Glauber dynamics of a lattice gas on the square bilayer

Every site of the square bilayer (each site has 4 in-plane bonds and 1 interlayer bond) has a particle (●) or none (○). A configuration's weight has a factor 2 per in-plane bond with both ends occupied, 1/2 per interlayer bond with both ends occupied and 1/5 per particle. At rate 1 each site is redrawn given the rest. Bound the generator's least nonzero decay rate Δ, for all large periodic systems whose sides are multiples of 6 cells.

All bounds and ranges are rounded outwards (lower limits down, upper ones up). The percentage width comes from the printed bounds.

Dobrushin's bound. A one-site difference between two coupled copies heals at rate 1. It spreads to a neighbour no faster than its influence, the total variation by which it changes that neighbour's law. So Δ ≥ 1 − Σ influence. Throughout, outside neighbours are treated as independent, even if shared or adjacent, which only adds cases. A site's law, as one neighbour (the partner) changes, with one row for each value of its odds:
other neighbours | odds ●:○ without the partner | P(●) if the partner is ●, ○ | influence
in-plane bond:
in-plane ●●●, interlayer ● | 4:5 | 8/13, 4/9 | 20/117
in-plane ●●●, interlayer ○ | 8:5 | 16/21, 8/13 | 40/273
in-plane ●●○, interlayer ● | 2:5 | 4/9, 2/7 | 10/63
in-plane ●○○, interlayer ● | 1:5 | 2/7, 1/6 | 5/42
in-plane ○○○, interlayer ● | 1:10 | 1/6, 1/11 | 5/66
interlayer bond:
in-plane ●●●● | 16:5 | 8/13, 16/21 | 40/273
in-plane ●●●○ | 8:5 | 4/9, 8/13 | 20/117
in-plane ●●○○ | 4:5 | 2/7, 4/9 | 10/63
in-plane ●○○○ | 2:5 | 1/6, 2/7 | 5/42
in-plane ○○○○ | 1:5 | 1/11, 1/6 | 5/66
Here 1 − (4·20/117 + 1·20/117) gives Δ ≥ 17/117.

Pairs. Minus the generator is a sum H of projectors hₓ = 1 − (conditional average over site x), which commute unless adjacent, so H² ≥ H + Σ{h,h′} over bonds. Also {h,h′} ≥ −c(h + h′), with c the two sites' maximal correlation given the rest. The largest distinct values:
bond | their odds without each other | joint weights | c²
in-plane | 4:5, 4:5 | [[32,20], [20,25]] | 400²/(52·45·52·45) = 400/13689
interlayer | 8:5, 8:5 | [[32,40], [40,25]] | 800²/(72·65·72·65) = 400/13689
So the largest c on each bond equals the largest influence, and this gains nothing on Dobrushin.

The coefficient of h may depend on the other sites, which h leaves alone. An exact check shows {h,h′} + ah + a′h′ ≥ 0 with these a, listed by the site's odds without its partner, for partner ●, ○:
in-plane bond: 4:5 → 0.144, 0.219; 8:5 → 0.169, 0.219; 2:5 → 0.1, 0.201; 1:5 → 0.054, 0.172; 1:10 → 0.022, 0.149
interlayer bond: 16:5 → 0.178, 0.076; 8:5 → 0.236, 0.103; 4:5 → 0.243, 0.116; 2:5 → 0.217, 0.097; 1:5 → 0.158, 0.067
Over its bonds, a site's a add up, for example, to 0.219 + 3·0.1 + 0.236 = 0.755 amid in-plane ●●●○, interlayer ●; 2·0.201 + 2·0.054 + 0.243 = 0.753 amid in-plane ●●○○, interlayer ●; 4·0.169 + 0.076 = 0.752 amid in-plane ●●●●, interlayer ○; 3·0.144 + 0.219 + 0.103 = 0.754 amid in-plane ●●●○, interlayer ○; 2·0.219 + 2·0.1 + 0.116 = 0.754 amid in-plane ●●○○, interlayer ○; 3·0.172 + 0.022 + 0.217 = 0.755 amid in-plane ●○○○, interlayer ●; 3·0.201 + 0.054 + 0.097 = 0.754 amid in-plane ●○○○, interlayer ○. The largest possible sum is 0.755, so Δ ≥ 0.245.

Clusters. A semidefinite program shares the products in H² among the bonds and the connected sets of k sites, so that each set's Σb{h,h′} + Σah is ≥ 0 for every boundary. Then Δ ≥ 1 − Σa, summed over the sets that contain a site.
k | shapes | boundary cases | Δ ≥ (each a constant) | Δ ≥ (each a depends on the neighbours) | unknowns in the latter | seconds
2 | 2 | 30 | 0.145 | 0.248 | 20 | 0.03
3 | 2 | 190 | 0.161 | 0.265 | 83 | 0.3
4 | 7 | 1311 | 0.179 | 0.279 | 237 | 16
Without the positive products of non-neighbours, k = 4 gives 0.269.

Upper bound. Δ ≤ ⟨H²⟩/⟨H⟩ for any test function. Take Σεₓuₓ, with u = 1, 0 on ●, ○ and ε changing sign across interlayer bonds only. With dₓ = hₓuₓ, the ratio is 1 + 2Σ_bonds Re(ε*ε′)⟨dd′⟩/Σ_sites |ε|²⟨d²⟩. Each average lies between its extremes over all boundary conditions of a surrounding patch:
patch | ⟨d²⟩ | ⟨dd′⟩ in-plane | ⟨dd′⟩ interlayer | Δ ≤
10 sites (0.01 s) | 0.132 to 0.221 | −0.0347 to −0.0134 | 0.0172 to 0.0323 | 0.680
14 sites (0.03 s) | 0.145 to 0.216 | −0.0341 to −0.0155 | 0.0182 to 0.0302 | 0.629
20 sites (0.7 s) | 0.153 to 0.21 | −0.0321 to −0.0184 | 0.0195 to 0.027 | 0.557
Per cell, the last is 1 + (−8·0.0184 − 2·0.0195)/(2·0.21). So 0.279 ≤ Δ ≤ 0.557, a width of 50% of the upper bound.